Band minimum with Rashba spin–orbit coupling and a Zeeman term, in an oblique lattice with plane group p2

A spin-½ particle in the infinite plane has H = p² + 0.3 p₁σy − 0.3 p₂σx + 0.05 σz + V, where p₁ and p₂ are the components of −i∇ along ∇x and across it (on the side of ∇y), and

V = −0.4 C₁ − 0.5 C₂
C₁ = cos x
C₂ = cos y

The coordinates are the phases bᵢ·r of the cell's reciprocal basis, so ∇² = ∂x² + 0.5∂x∂y + 1.25∂y², with energies in units of ħ²b₁²/2m. Reciprocal vectors G = (h, j) have integer entries, and |G|² = h² + 0.5hj + 1.25j². Bound its least energy E₁ over all Bloch vectors. Γ is the point k = 0.

Bounds are rounded outwards (lower ones down, upper ones up), and squared distances are rounded up. Percentages come from the printed numbers.

Term by term, V ≥ v = −(0.4×1 + 0.5×1) = −0.9. First bound E₀, the least energy of p² + V, whose eigenfunction is positive and so fully symmetric.

function | t = p² | mean square
f₁ = 1 | 0 | 1
f₂ = cos x | 1 | 1/2
f₃ = cos y | 1.25 | 1/2
f₄ = cos(x − y) | 1.75 | 1/2
f₅ = cos(x + y) | 2.75 | 1/2
f₆ = cos 2y | 5 | 1/2

C₁f₁ = f₂
C₂f₁ = f₃
Vf₁ = −0.4 f₂ − 0.5 f₃
C₁f₃ = (1/2) f₄ + (1/2) f₅
C₂f₃ = (1/2) f₁ + (1/2) f₆
Vf₃ = −0.25 f₁ − 0.2 f₄ − 0.2 f₅ − 0.25 f₆

Orthogonal to f₁ and f₃, p² + V ≥ t + v ≥ 1 − 0.9 = 0.1. So E = −0.291 is a lower bound if the Schur complement of p² + V − E on f₁ and f₃ is nonnegative. Each other function lowers that by at most the product of its couplings over t + v − E, which leaves [[a, b], [b, c]], with
a = 0.291 − 0.08/0.391 ≥ 0.0863
c = 0.7705 − 0.02/1.141 − 0.02/2.141 − 0.03125/4.391 ≥ 0.7365
b = −0.25
As a > 0 and ac ≥ b², E₀ ≥ −0.291. From above, f₁ + u f₃ has energy (−0.5 u + 0.625 u²)/(1 + 0.5 u²), and u = 0.37 gives E₀ ≤ −0.093. More functions give −0.16946 ≤ E₀ ≤ −0.16945.

Without V the least energy is min [p² − √(0.09 p² + 0.0025)] = −0.05, so E₁ ≥ −0.9500. Multiplying the minimizing spinor plane wave by that eigenfunction gives E₁ ≤ E₀ − 0.05 ≤ −0.2194. Completing squares, H = (p₁ + 0.15σy)² + (p₂ − 0.15σx)² − 0.045 + 0.05σz + V. A gauge field, even a matrix one, can't bring the kinetic energy below that of the spinor's modulus, so this diamagnetic inequality gives E₁ ≥ E₀ − 0.045 − 0.05 ≥ −0.2645. Or give a share s of p² to the spin terms and the rest to V, and add the two parts' least energies. These rows include the best of s = 0.1, 0.2, …, 0.9:

s | spin part ≥ | lattice part ≥ | E₁ ≥
0.1 | −0.2278 | −0.1859 | −0.4137
0.3 | −0.0834 | −0.2295 | −0.3129
0.5 | −0.0589 | −0.2958 | −0.3547

V's symmetries, with the spin turned to match, leave 1/2 of the zone, a polygon with corners (5/38, −10/19), (−5/38, 10/19), (23/38, −8/19), (15/38, 8/19) and (15/38, −11/19). Keep 82 spinor waves, and use H ≥ p² − 0.3 |p| − 0.95 on the rest, with |p| ≥ |G| − max |k|, in a Schur complement at energy 0.5, to get a lower matrix. Cut the domain into cells, and let μ be the lower matrix's least eigenvalue at k, which is at most the lowest band there. For any point c, μ − |k − c|² is concave in k, so its least value at the corners bounds the whole cell. With rounded entries, eight triangles give E₁ ≥ −0.2889:

corners | μ there | c | squared distance to c | least difference
(0, 0), (−5/38, 10/19), (15/76, 4/19) | −0.2306, −0.1345, −0.1937 | (−0.05, 0.19) | 0.0429, 0.1344, 0.0643 | −0.2735
(5/38, −10/19), (0, 0), (5/19, −1/19) | −0.1345, −0.2306, −0.2104 | (0.09, −0.19) | 0.1362, 0.0447, 0.0655 | −0.2759
(5/38, −10/19), (23/38, −8/19), (5/19, −1/19) | −0.1345, −0.0947, −0.2104 | (0.21, −0.23) | 0.1276, 0.1642, 0.0469 | −0.2621
(5/38, −10/19), (23/38, −8/19), (15/38, −11/19) | −0.1345, −0.0947, −0.0947 | (0.33, −0.48) | 0.0467, 0.0883, 0.0133 | −0.1830
(15/76, 4/19), (−5/38, 10/19), (15/38, 8/19) | −0.1937, −0.1345, −0.0947 | (0.09, 0.32) | 0.0207, 0.0795, 0.1211 | −0.2158
(5/19, −1/19), (0, 0), (15/38, 8/19) | −0.2104, −0.2306, −0.0947 | (0.14, 0.15) | 0.0541, 0.0583, 0.1913 | −0.2889
(5/19, −1/19), (1/2, 0), (15/38, 8/19) | −0.2104, −0.1632, −0.0947 | (0.31, 0.1) | 0.0349, 0.0391, 0.1497 | −0.2453
(5/19, −1/19), (23/38, −8/19), (1/2, 0) | −0.2104, −0.0947, −0.1632 | (0.35, −0.14) | 0.0133, 0.1281, 0.0575 | −0.2237

Ritz's value at Γ gives E₁ ≤ −0.230512. The slack is the distance to the best upper bound, as a share of E₀ − E₁ ≈ 0.0611. Now bisect the worst cell repeatedly, each half keeping its parent's bound if that is better. Here the corner values and distances aren't rounded.

method | E₁ ≥ | slack | time
diamagnetic | −0.2645 | 56% | –
sharing, s = 0.3 | −0.3129 | 135% | –
three triangles | −0.4719 | 395% | 18 ms
eight triangles | −0.2878 | 94% | 69 ms
30 triangles | −0.2330 | 4.1% | 0.3 s
120 triangles | −0.230513 | 0.0016% | 1.3 s

So −0.230513 ≤ E₁ ≤ −0.230512. The spin terms gain between 1.22 and 1.23 times what they do without V. At other couplings:

spin–orbit terms times | E₀ − E₁ | without V | a near-best k
0.5 | [0.0526, 0.0527] | 0.0500 | (0, 0)
1 | [0.0610, 0.0611] | 0.0500 | (0, 0)
1.5 | [0.0828, 0.0829] | 0.0630 | (0.16, −0.13)